TE gap above band 2 of a square photonic crystal of round holes, with plane group p4mm

Light in the plane of an infinite crystal obeys −∇·(∇H/ε) = (2πν)² H, for the field perpendicular to the plane, where ν is 1 over the vacuum wavelength. The cell is spanned by perpendicular vectors of length 1. With centres in fractional coordinates, ε = 1 in a disc of radius 0.16 centred at (0, 0); ε = 1 in a disc of radius 0.32 centred at (1/2, 1/2); and ε = 16 elsewhere. Bound max ν₂(k) and min ν₃(k) over the Brillouin zone.

Bounds, including that on |k|, are rounded outwards (lower ones down, upper ones up). So are the percentages that bound gap/midgap, which come from the printed bounds on ν.

Wave vectors are listed in the reciprocal basis, so exp(2πi G·r) is periodic for integers G = (h, j), and |G|² = h² + j². The discs fill f = π×0.16² ≈ 0.08042 and π×0.32² ≈ 0.3217 of the cell. So 1/ε has mean 0.4395 and Fourier coefficients (15/16) × Σ f F S, where F = 2J₁(x)/x at x = 2π|G| × radius, and S is the mean of exp(−2πi G·r) over the centres. These are the first few, with each entry calculated from unrounded values:

G | G² | x | F | S | coefficient
(1, 0) | 1 | 1.01, 2.01 | 0.879, 0.573 | 1, −1 | −0.1065
(1, 1) | 2 | 1.42, 2.84 | 0.768, 0.278 | 1, 1 | 0.1417
(2, 0) | 4 | 2.01, 4.02 | 0.573, −0.037 | 1, 1 | 0.0321
(2, 1) | 5 | 2.25, 4.50 | 0.488, −0.102 | 1, −1 | 0.0677
(2, 2) | 8 | 2.84, 5.69 | 0.278, −0.115 | 1, 1 | −0.0136
(3, 0) | 9 | 3.02, 6.03 | 0.221, −0.090 | 1, −1 | 0.0437
(3, 1) | 10 | 3.18, 6.36 | 0.170, −0.061 | 1, 1 | −0.0055

Write [g] for a function's matrix in the kept plane waves. Ritz's method, with [1/ε], gives upper bounds. By Cauchy–Schwarz, multiplication by a positive g is at least the operator that is [1/g]⁻¹ on those waves and 0 on the rest. Apply that to g = 1/ε − 1/c, with a constant c > 16. The omitted waves then decouple and see ε = c. So replacing [1/ε] by 1/c + [1/g]⁻¹ gives lower bounds, so long as each omitted wave has |k + G|² ≥ cν².

For example, at k = (1/2, 0) keep the two waves with |k + G|² = 0.25, the next having 1.25. The better standing wave puts 0.4021 − 0.1136 of its squared gradient in the discs, so ν₁² ≤ 0.25×(0.2885/1 + 0.7115/16), or ν₁ ≤ 0.289. For ν = 0.141, c ≈ 62.87, and the replacement's smaller eigenvalue is 1/c + 1/(0.2885×1.0162 + 0.7115×21.462) ≈ 0.08016, at least ν²/|k|² ≈ 0.07952. So ν₁ ≥ 0.141 there.

Symmetry and time reversal leave 1/8 of the zone, a triangle with corners Γ = (0, 0), X = (1/2, 0) and M = (1/2, 1/2). There |k| ≤ 0.7072, so c = (least omitted |G| − 0.7072)²/0.39², rounded down, serves up to ν = 0.39. The usual inverse rule, [ε]⁻¹, is the limit c → ∞, which has no such guarantee. Where a coarse search puts the edges:

waves | next G² | c | ν₂ at Γ | ν₃ at M | ν₃ by the inverse rule | time
21 | 8 | 29.5 | [0.282, 0.449] | [0.293, 0.480] | 0.320 | 6 ms
61 | 20 | 93.1 | [0.289, 0.318] | [0.319, 0.381] | 0.323 | 11 ms
193 | 64 | 349 | [0.290, 0.304] | [0.324, 0.354] | 0.325 | 45 ms
593 | 193 | 1143 | [0.2910, 0.2973] | [0.325, 0.342] | 0.326 | 0.5 s

With 593 waves, the symmetry points and corners have:

k | vacuum ν² | ν₂ | ν₃
Γ | 0, 1 (×4) | [0.291, 0.298] | [0.348, 0.365]
X | 1/4 (×2), 5/4 (×4) | [0.203, 0.211] | [0.364, 0.378]
M | 1/2 (×4) | [0.217, 0.224] | [0.325, 0.342]

The quadratic form is convex in k. So on a triangle, the top Ritz value in the centre's two lowest states is greatest at a corner, and bounds ν₂ from above. Five triangles give ν₂ ≤ 0.310:

corners | its ν there
Γ, (1/8, 0), (1/8, 1/8) | 0.310, 0.294, 0.295
(1/8, 0), (1/4, 0), (1/8, 1/8) | 0.293, 0.277, 0.295
(1/8, 1/8), (1/4, 0), (1/4, 1/4) | 0.292, 0.288, 0.272
(1/4, 0), X, (1/4, 1/4) | 0.277, 0.237, 0.294
(1/4, 1/4), X, M | 0.282, 0.269, 0.293

For ν₃, take the lower-bound form, replace it by its tangent in k at the centre, and add a large penalty, of rank two, on its own two lowest states there. The least eigenvalue is then at most ν₃², and concave in k, so it's least at a corner. Five triangles give ν₃ ≥ 0.315:

corners | its ν there
Γ, X, (1/4, 1/4) | 0.334, 0.341, 0.324
(1/4, 1/4), X, (1/2, 1/4) | 0.315, 0.357, 0.338
(1/4, 1/4), (1/2, 1/4), (3/8, 3/8) | 0.331, 0.334, 0.324
(3/8, 3/8), (1/2, 1/4), (1/2, 3/8) | 0.321, 0.339, 0.328
(3/8, 3/8), (1/2, 3/8), M | 0.326, 0.328, 0.318

Now bisect the worst cell repeatedly, each half keeping its parent's bound if that is better.

triangles | max ν₂ ≤ | min ν₃ ≥ | gap/midgap ≥ | time
1 + 1 | 0.410 | 0.219 | not proved | 0.4 s
5 + 5 | 0.310 | 0.315 | 1.6% | 2.6 s
20 + 20 | 0.298 | 0.325 | 8.6% | 10 s

So 0.298 < ν < 0.325 has no TE mode. Conversely ν₂ ≥ 0.291 at Γ and ν₃ ≤ 0.342 at M, which encloses both edges and limits the ratio to 16.2%. Before rounding, the cutoff's uncertainty in those two levels makes up nearly all of the enclosures' combined width. Those two Ritz states hold 96% and 77% of their electric energy where ε = 16.

With 293 waves and other sizes:

radius | max ν₂ | min ν₃
0.13, 0.29 | [0.277, 0.284] | [0.285, 0.304]
0.15, 0.31 | [0.285, 0.294] | [0.310, 0.333]
0.17, 0.33 | [0.296, 0.309] | [0.340, 0.367]
0.19, 0.35 | [0.312, 0.331] | [0.375, 0.406]

Raising ε anywhere lowers every frequency, so 0.309 < ν < 0.31 stays free of TE modes even if each radius errs independently by up to 0.01.